16 s and d bosons between the U(5) and O(6) limits: the lowest L = 8 level

In the interacting boson model of a nucleus, 16 bosons occupy one s and five d states. With n_d the number of d bosons, d̃_m = (−1)^m d_(−m) and T_k = [d† × d̃] coupled to rank k,
H = 80 n_d − Q·Q, Q = d†s + s†d̃,
in units of the quadrupole strength. Bound E, the lowest energy with angular momentum L = 8.

After allowing for any numerical error, bounds are rounded outwards (lower ones down, upper ones up), and gaps come from the printed numbers. In the pair matrices, diagonal elements are rounded down, and the others away from zero.

Q is a generator of O(6), and Q·Q = σ(σ + 4) − τ(τ + 3) in the labels of O(6) and O(5). So at L = 8, H = f − σ(σ + 4), with f = 80 n_d + τ(τ + 3), and E is at least the sum of the parts' minima. This L allows τ = 4, 5, 6, 7, 8, … with n_d = τ, τ + 2, …, and f is least at n_d = 4, τ = 4. With σ ≤ 16, E ≥ 348 − 320 ≥ 28.00. The two parts both conserve τ, and together are tridiagonal in n_d, since σ(σ + 4) = 16·20 − P†P with P = d̃·d̃ − s². At τ = 4 the diagonal is (160, 304, 464, 640, 832, 1040, 1264) and the off-diagonal −(√3432, √5400, √5712, √4560, √2520, √552), with no eigenvalue below 137.08. Next, τ = 5 has none below 209.12, τ = 6 none below 285.58 and τ = 7 none below 366.27, nor do the remaining τ. So E ≥ 137.08, which is sharp up to rounding, as these matrices are all of H.

H is also a sum over 120 pairs, once one-body terms are shared among 15 partners. On the pair states (s², d²) of spin 0, (sd, d²) of spin 2 and d² of spin 4, the pair Hamiltonian, rounded so that its lowest eigenvalues can only fall, is [−0.6667, −4.4722; −4.4722, 10.5333], [2.9333, 0; 0, 10.5333] and 10.5333, with lowest eigenvalues ≥ −2.2334, 2.9333 and 10.5333. So E ≥ 120·(−2.2334) ≥ −268.01. Fixing ⟨L·L⟩ = 72 gives −70.80. That optimum is no state, since its unrounded moments give ⟨|d†s − s†d̃|²⟩ ≈ −83 and ⟨T₃·T₃⟩ ≈ −2.9.

Squares of one-body operators can't be negative, so they can be subtracted from H first, as can any multiple of L·L − 72, which vanishes in this sector. The best choice, rounded, is O₁†·O₁ + 1.251 (L·L − 72), with O₁ = −0.45 d†s + 1.68 s†d̃. The pair matrices become [−0.0511, −1.0913; −1.0913, 24.9188], [−0.0971, 0; 0, 17.4128] and −0.1012, with lowest eigenvalues ≥ −0.0988, −0.0971 and −0.1012. So E ≥ 120·(−0.1012) ≥ −12.15. Unrounded, the bound is −11.86. Reoptimized, it falls to −64.15 without the squares of rank 2, while any other one kind can be left out to these digits.

The lowest L = 8 states of the three symmetry limits, and diagonalization (602 states), give upper bounds. The relaxations' moments are uncertified.
source | bound on E | ⟨n_d⟩ | ⟨n_d²⟩ | ⟨Q·Q⟩
U(5) vibrator | ≤ 160.01 | 4.00 | 16.00 | 160.00
O(6) γ-soft rotor | ≤ 338.59 | 7.88 | 65.74 | 292.00
SU(3) rotor | ≤ 608.73 | 10.71 | 118.09 | 248.04
diagonalization | ≤ 137.09 | 4.29 | 18.99 | 206.35
with squares (40 ms) | ≥ −11.86 | 1.40 | 18.30 | 124.19
pairs and L·L (30 ms) | ≥ −70.80 | 1.96 | 31.33 | 227.44
So 137.08 ≤ E ≤ 137.09, with the lower bound from the tridiagonal matrices. Relative to the quadrupole energy 206.35, the gaps are 53% for the separate Casimirs, 101% for pairs with ⟨L·L⟩ fixed and 72% with squares. Those last two fix only the mean of L·L, and mixing 3/44 of the true L = 32 level into the L = 0 one meets that at the energy (3/44)·1264.00 + (41/44)·(−101.35) ≈ −8.26, which no positivity condition could exclude.

Two lower bounds and the upper bound, for even L up to 8:
L | tridiagonal | with squares | E ≤
0 | −101.36 | −101.57 | −101.35
2 | −49.99 | −94.40 | −49.98
4 | 7.20 | −76.89 | 7.21
6 | 69.68 | −49.38 | 69.69
8 | 137.08 | −11.86 | 137.09
E(2) − E(0) lies between 51.36 and 51.38, and the ratio [E(4) − E(0)]/[E(2) − E(0)] between 2.11 and 2.12, which excludes a harmonic vibrator's 2 and a rigid rotor's 10/3.